Inner projections for two anyons with statistics parameter 1/3 in a trap, with van der Waals repulsion

Two anyons in a plane gain the phase exp(iπα), α = 1/3, on exchange, and their wavefunction vanishes at contact. They have H = ½(p₁² + p₂² + r₁² + r₂²) + V in oscillator units, with V = 5/r⁶ at distance r. E is the second level with relative angular momentum α and an unexcited centre of mass.

Bounds are rounded outwards (lower ones down, upper ones up). Gaps come from the printed numbers.

Write the state as f(r) times the free r^(1/3) exp(−r²/4). On f, H = 7/3 + K + V, and means ⟨…⟩ have the weight r^(5/3) exp(−r²/2). Here Krᵏ = k rᵏ − k(k + 2/3) rᵏ⁻², so Kr = −(5/3)/r + r, Kr² = −16/3 + 2r², Kr³ = −11r + 3r³, Kr⁴ = −(56/3)r² + 4r⁴ and Kr⁵ = −(85/3)r³ + 5r⁵. Its levels are 0, 2, 4, 6, … ⟨Krᵏ⟩ = 0 and ⟨r⟩ = μ = √2 Γ(11/6)/Γ(4/3) ≈ 1.489719 give ⟨r⁻¹⟩ = (3/5)μ, ⟨r²⟩ = 8/3, ⟨r³⟩ = (11/3)μ, ⟨r⁴⟩ = 112/9, ⟨r⁵⟩ = (187/9)μ, ⟨r⁶⟩ = 2240/27, ⟨r⁷⟩ = (4301/27)μ, ⟨r⁸⟩ = 58240/81, ⟨r⁹⟩ = (124729/81)μ, ⟨r¹⁰⟩ = 1863680/243, ⟨r¹¹⟩ = (4365515/243)μ, ⟨r¹²⟩ = 70819840/729, ⟨r¹³⟩ = (178986115/729)μ, ⟨r¹⁴⟩ = 3116072960/2187, ⟨r¹⁵⟩ = (8412347405/2187)μ and ⟨r¹⁶⟩ = 155803648000/6561.

Schwarz's inequality gives V ≥ |g⟩⟨g|/⟨g²/V⟩ for any g. Choosing g = (K − ε)f makes this weaker repulsion solvable: it lifts as many of K's levels above ε as the quadratic form G = ⟨fg⟩ + ⟨g²/V⟩ has negative directions. Try f = 1 − (3/8)r², with Kf = 2 − (3/4)r² and 1/V = r⁶/5:
⟨f²⟩ = ⟨1 − (3/4)r² + (9/64)r⁴⟩ = 1 − 2 + 7/4 = 3/4
⟨r⁶f²⟩ = ⟨r⁶ − (3/4)r⁸ + (9/64)r¹⁰⟩ = 2240/27 − 14560/27 + 29120/27 = 5600/9.
So G = (1120/9)(ε − 2)² − (3/4)(ε − 2), negative from 2.000 to 2.006. Hence E − 7/3 ≥ 2.006.

At ε = 3.218, one of two levels must be lifted:
f = 1 + 0.4554r − 7.443r² + 3.524r³ − 0.2703r⁴ + 0.01843r⁵
g ≈ −0.759/r + 36.478 − 39.7741r + 14.1112r² − 1.29042r³ − 0.211375r⁴ + 0.0328423r⁵ (used unrounded)
⟨fg⟩ ≈ −10.545
⟨g²/V⟩ ≈ 10.523.
G ≈ −0.022 < 0, so E − 7/3 ≥ 3.218. Bazley's projection on 2, 3, 4, 8 and 16 of K's eigenfunctions gives 2.019, 2.095, 2.257, 3.152 and 3.263.

Building f from the first n of 1, r, r², …, with Rayleigh–Ritz in r², r³, r⁴, …, encloses E − 7/3. Gaps are relative to V's shift of this level, about 1.30.
n | lower | upper | gap | time
3 | 2.30 | 3.53 | 95% | 10 ms
4 | 3.14 | 3.41 | 21% | 10 ms
6 | 3.21 | 3.39 | 14% | 20 ms
8 | 3.281 | 3.324 | 3.3% | 30 ms
12 | 3.294 | 3.311 | 1.3% | 70 ms
16 | 3.3002 | 3.3043 | 0.32% | 0.11 s
24 | 3.30230 | 3.30279 | 0.038% | 0.27 s
So 5.63563 ≤ E ≤ 5.63613.